¹⁴²Sn in the f7/2–p3/2–p1/2–h9/2–f5/2 shell model with a contact force

¹⁴²Sn is modelled as ten neutrons outside an inert ¹³²Sn core, in the finite basis of the orbits 1f7/2, 2p3/2, 2p1/2, 0h9/2 and 1f5/2 at ε = 0, 0.9, 1.4, 1.6 and 2 MeV. They interact only through the contact force −C b³ δ(r₁ − r₂), for oscillator orbitals of length b, with C = 80 MeV. Bound the ground-state energy E, the lowest of 2,013,833 levels.

Bounds are rounded outwards (lower ones down, upper ones up). Gaps come from the printed numbers.

Some diagonal elements of the interaction V, in MeV:
f7/2–f7/2, J = 0, 2, 4, 6: −2.76, −0.66, −0.32, −0.16
f7/2–p3/2, J = 2…5: −0.88, 0, −0.27, 0
f7/2–p1/2, J = 3, 4: 0, −0.38
p3/2–p3/2, J = 0, 2: −2.32, −0.46
p3/2–p1/2, J = 1, 2: 0, −0.93
p1/2–p1/2, J = 0: −1.16
Between J = 0 pairs in f7/2, p3/2, p1/2, h9/2, f5/2, V ≈ [−2.76, −1.21, −0.86, −1.52, −2.39; −1.21, −2.32, −1.64, −0.91, −1.05; −0.86, −1.64, −1.16, −0.64, −0.74; −1.52, −0.91, −0.64, −3.16, −1.31; −2.39, −1.05, −0.74, −1.31, −2.07].

Average over all determinants of (f7/2)⁸ (p3/2)². Pair counts times means of the unrounded V are 28·(−0.395) for f7/2–f7/2, 16·(−0.214) for f7/2–p3/2 and 1·(−0.772) for p3/2–p3/2. With Σε = 1.8, this centroid gives E ≤ −13.45.

H is the sum over 45 pairs of V + (ε₁ + ε₂)/9, whose lowest eigenvalues are at least −7.216 (J = 0), −2.650 (J = 2), −1.985 (J = 0) and −1.576 (J = 4). So E ≥ 45·(−7.216) ≥ −324.72. By Yang's bound one pair state holds at most 10·22/(2·30) = 11/3 pairs, so filling the multiplets gives E ≥ (11/3)·(−7.216) + (55/3)·(−2.650) + (11/3)·(−1.985) + (58/3)·(−1.576) ≥ −112.79.

Minimizing ⟨H⟩ over two-body density matrices that obey necessary conditions gives a lower bound. Coupled to good angular momentum, the matrix has 241 entries. D, Q and G require ⟨O†O⟩ ≥ 0 for O = aa, a†a† and a†a, and T1 and T2 require ⟨O†O + OO†⟩ ≥ 0 for a†a†a† and a†a†a, in blocks labelled by the rank of O. Where a row's optimum clearly violates a block not yet imposed, one is named.
conditions | blocks, largest size | E ≥ | gap | violated eigenvalue | time
D | 9, 11 | −324.700 | 2115% | G(1): −3.3 | 90 ms
DQ | 18, 11 | −324.700 | 2115% | G(1): −3.3 | 0.2 s
DG | 19, 20 | −27.794 | 2.1% | T2(7/2): −0.19 | 0.5 s
DQG | 28, 20 | −27.794 | 2.1% | T2(7/2): −0.19 | 0.5 s
+T1 | 40, 65 | −27.793 | 2.1% | T2(3/2): −0.13 | 3 s
+T2 | 53, 204 | −27.527 | 0.17% | – | 65 s
From above, Hartree–Fock (0.2 s) gives −14.525 and seniority 0 (71 states, 0.1 s) gives −27.503. So −27.527 ≤ E ≤ −27.503 MeV, with the lower bound from the +T2 row, whose own certificate isn't printed. Gaps to that upper bound are shares of 14.053 MeV, the trial state's gain below the centroid, and include that state's own error.

In the trial state, the DQG certificate's squares make up its gap of 0.291 MeV (D 60%, G 40%). Of its 10 G blocks, these matter most. Listed, from unrounded values, are the lowest eigenvalue at the DQ optimum, the MeV lost if the block is dropped, its squares' value in the trial state, and the main transitions in its leading square.
block | eigenvalue | loss | value | transitions
(1) | −3.28 | 24 | 0.02 | 29% h9/2→h9/2, 24% f5/2→f7/2, 15% f5/2→f5/2
(3) | −3.28 | 6.5 | 0.03 | 40% h9/2→h9/2, 16% h9/2→f5/2, 10% f5/2→h9/2
(5) | −3.27 | 2.6 | 0.01 | 42% h9/2→h9/2, 12% f7/2→f7/2, 12% h9/2→f5/2
(2) | −3.27 | 0.040 | 0.03 | 14% h9/2→f5/2, 14% p3/2→f7/2, 9% p1/2→p3/2
(4) | −3.27 | 0.021 | 0.02 | 18% h9/2→p1/2, 12% f5/2→f7/2, 10% h9/2→p3/2

The orbits' occupations (uncertified), and the number of pairs in the fullest J = 0 state, with I the total spin:
optimum | f7/2 | p3/2 | p1/2 | h9/2 | f5/2 | pairs | ⟨I²⟩
DQ | 3.27 | 1.64 | 0.79 | 2.12 | 2.18 | 45.00 | −1037.7
DQG | 4.57 | 1.69 | 0.67 | 1.53 | 1.54 | 3.31 | 0.0
+T1 | 4.56 | 1.69 | 0.67 | 1.53 | 1.54 | 3.31 | 0.0
+T2 | 4.39 | 1.65 | 0.71 | 1.66 | 1.60 | 3.37 | 0.03
Hartree–Fock | 7.99 | 1.59 | 0.41 | <0.001 | 0.01 | 1.00 | 4.0
seniority 0 | 4.35 | 1.66 | 0.69 | 1.68 | 1.61 | 3.39 | 0

With ⟨H⟩ ≤ −27.5 added, the last rung proves that the lowest state has, on average, 4.15 to 4.63 nucleons in f7/2, 1.47 to 1.84 in p3/2, 0.57 to 0.83 in p1/2, 1.44 to 1.88 in h9/2 and 1.42 to 1.78 in f5/2. So f7/2 holds at least 3.37 fewer than the 8 of simple filling.